Diamagnetism and the Landau bound combined

(a) A particle in the plane has H = Π² + V, where Π = p − A and ħ = 2m = 1. The field curl A is B = 3r + 2, and V = 2r⁴. Enclose its lowest energy E₀ over all angular momenta.
(b) As in (a), with B = 3r + 4.
(c) As in (a), with B = 3r + 6.

Bounds are rounded outwards (lower ones down, upper ones up). Gaps and percentages come from the rounded numbers as printed.

(a) As [Π₁, Π₂] = iB, Π² − B is a square. By the diamagnetic inequality also Π² ≥ div W − W² for any radial field W, with div W = W′ + W/r. Mixing them in shares θ and 1 − θ gives H ≥ U = V + θB + (1 − θ)(div W − W²).

θ = 1 has U = 2r⁴ + 3r + 2, and so E₀ ≥ 2.

θ = 0 with W = r²/3 + 4r/3 has
  U = 2r⁴ + (−r⁴/9 − 8r³/9 − 16r²/9 + r + 8/3) = 17r⁴/9 − 8r³/9 − 16r²/9 + r + 8/3
  U − 21/8 = 17r⁴/9 − 8r³/9 − 16r²/9 + r + 1/24 = (r − 3/4)²(17r²/9 + 35r/18 + 2/27) + r²/432 + 5r/288 ≥ 0
so E₀ ≥ 21/8 > 2.62.

θ = 3/4 with W = 13r/4 + 1/4 has
  U = 2r⁴ + (3/4)(3r + 2) + (1/4)(−169r²/16 − 13r/8 + 103/16 + 1/(4r)) = 2r⁴ − 169r²/64 + 59r/32 + 199/64 + 1/(16r)
  r(U − 57/16) = 2r⁵ − 169r³/64 + 59r²/32 − 29r/64 + 1/16 = (r − 1/2)²[(r − 1/4)²(2r + 3) + 15r/64] + r²/64 + 5r/256 + 1/64 ≥ 0
so E₀ ≥ 57/16 > 3.56.

Upper bound. Take A azimuthal, of size r² + r. Radial states see the potential 3r⁴ + 2r³ + r². The state ψ = e^(−a²r²/2) has ⟨rⁿ⁺²⟩/⟨rⁿ⟩ = (n + 2)/(2a²) and ⟨r⟩ = √π/(2a), and kinetic energy a². So ⟨H⟩ = a² + 6/a⁴ + 3√π/(2a³) + 1/a², which has a minimum near a = 1.67, and a = 5/3 gives E₀ ≤ 25/9 + 486/625 + 81√π/250 + 9/25 < 4.49.

So 3.56 ≤ E₀ ≤ 4.49, a gap of 24% of ⟨Π²⟩ (3.95). Numerically (uncertified) E₀ ≈ 4.455. On the same scale the lower bounds 2.00, 2.62 and 3.56 miss it by 62%, 46% and 23%, and the upper by 0.89%.

(b) θ = 1 has U = 2r⁴ + 3r + 4, and so E₀ ≥ 4.

θ = 0 with W = r²/2 + 3r/2 has
  U = 2r⁴ + (−r⁴/4 − 3r³/2 − 9r²/4 + 3r/2 + 3) = 7r⁴/4 − 3r³/2 − 9r²/4 + 3r/2 + 3
  U − 9/4 = 7r⁴/4 − 3r³/2 − 9r²/4 + 3r/2 + 3/4 = r(r − 7/6)²(7r/4 + 31/12) + (67/48)(r − 13/18)² + 341/15552 ≥ 0
so E₀ ≥ 9/4 = 2.25.

θ = 9/10 with W = 11r/2 + 1/2 has
  U = 2r⁴ + (9/10)(3r + 4) + (1/10)(−121r²/4 − 11r/2 + 43/4 + 1/(2r)) = 2r⁴ − 121r²/40 + 43r/20 + 187/40 + 1/(20r)
  r(U − 31/6) = 2r⁵ − 121r³/40 + 43r²/20 − 59r/120 + 1/20 = (r − 3/5)²[(r − 1/4)²(2r + 20/9) + 53r²/45 + r/12] + 17r³/450 + 287r²/4500 ≥ 0
so E₀ ≥ 31/6 > 5.16.

Upper bound. Take A azimuthal, of size r² + 2r. Radial states see the potential 3r⁴ + 4r³ + 4r². The state ψ = e^(−a²r²/2) has ⟨rⁿ⁺²⟩/⟨rⁿ⟩ = (n + 2)/(2a²) and ⟨r⟩ = √π/(2a), and kinetic energy a². So ⟨H⟩ = a² + 6/a⁴ + 3√π/a³ + 4/a², which has a minimum near a = 1.85, and a = 9/5 gives E₀ ≤ 81/25 + 1250/2187 + 125√π/243 + 100/81 < 5.96.

So 5.16 ≤ E₀ ≤ 5.96, a gap of 14% of ⟨Π²⟩ (5.59). Numerically (uncertified) E₀ ≈ 5.923. On the same scale the lower bounds 4.00, 2.25 and 5.16 miss it by 34%, 66% and 14%, and the upper by 0.66%.

(c) θ = 1 has U = 2r⁴ + 3r + 6, and so E₀ ≥ 6.

θ = 0 with W = r²/2 + 3r/2 has
  U = 2r⁴ + (−r⁴/4 − 3r³/2 − 9r²/4 + 3r/2 + 3) = 7r⁴/4 − 3r³/2 − 9r²/4 + 3r/2 + 3
  U − 9/4 = 7r⁴/4 − 3r³/2 − 9r²/4 + 3r/2 + 3/4 = r(r − 7/6)²(7r/4 + 31/12) + (67/48)(r − 13/18)² + 341/15552 ≥ 0
so E₀ ≥ 9/4 = 2.25.

θ = 9/10 with W = 17r/3 + 1/3 has
  U = 2r⁴ + (9/10)(3r + 6) + (1/10)(−289r²/9 − 34r/9 + 101/9 + 1/(3r)) = 2r⁴ − 289r²/90 + 209r/90 + 587/90 + 1/(30r)
  r(U − 7) = 2r⁵ − 289r³/90 + 209r²/90 − 43r/90 + 1/30 = (r − 2/3)²[(289/120)(r − 3/17)² + 2r³ + 47r²/480] + 77r⁴/480 + 11r³/120 ≥ 0
so E₀ ≥ 7.

Upper bound. Take A azimuthal, of size r² + 3r. Radial states see the potential 3r⁴ + 6r³ + 9r². The state ψ = e^(−a²r²/2) has ⟨rⁿ⁺²⟩/⟨rⁿ⟩ = (n + 2)/(2a²) and ⟨r⟩ = √π/(2a), and kinetic energy a². So ⟨H⟩ = a² + 6/a⁴ + 9√π/(2a³) + 9/a², which has a minimum near a = 2.05, and a = 2 gives E₀ ≤ 4 + 3/8 + 9√π/16 + 9/4 = 53/8 + 9√π/16 < 7.623.

So 7.000 ≤ E₀ ≤ 7.623, a gap of 8.4% of ⟨Π²⟩ (7.38). Numerically (uncertified) E₀ ≈ 7.5972. On the same scale the lower bounds 6.000, 2.250 and 7.000 miss it by 22%, 72% and 8.1%, and the upper by 0.35%.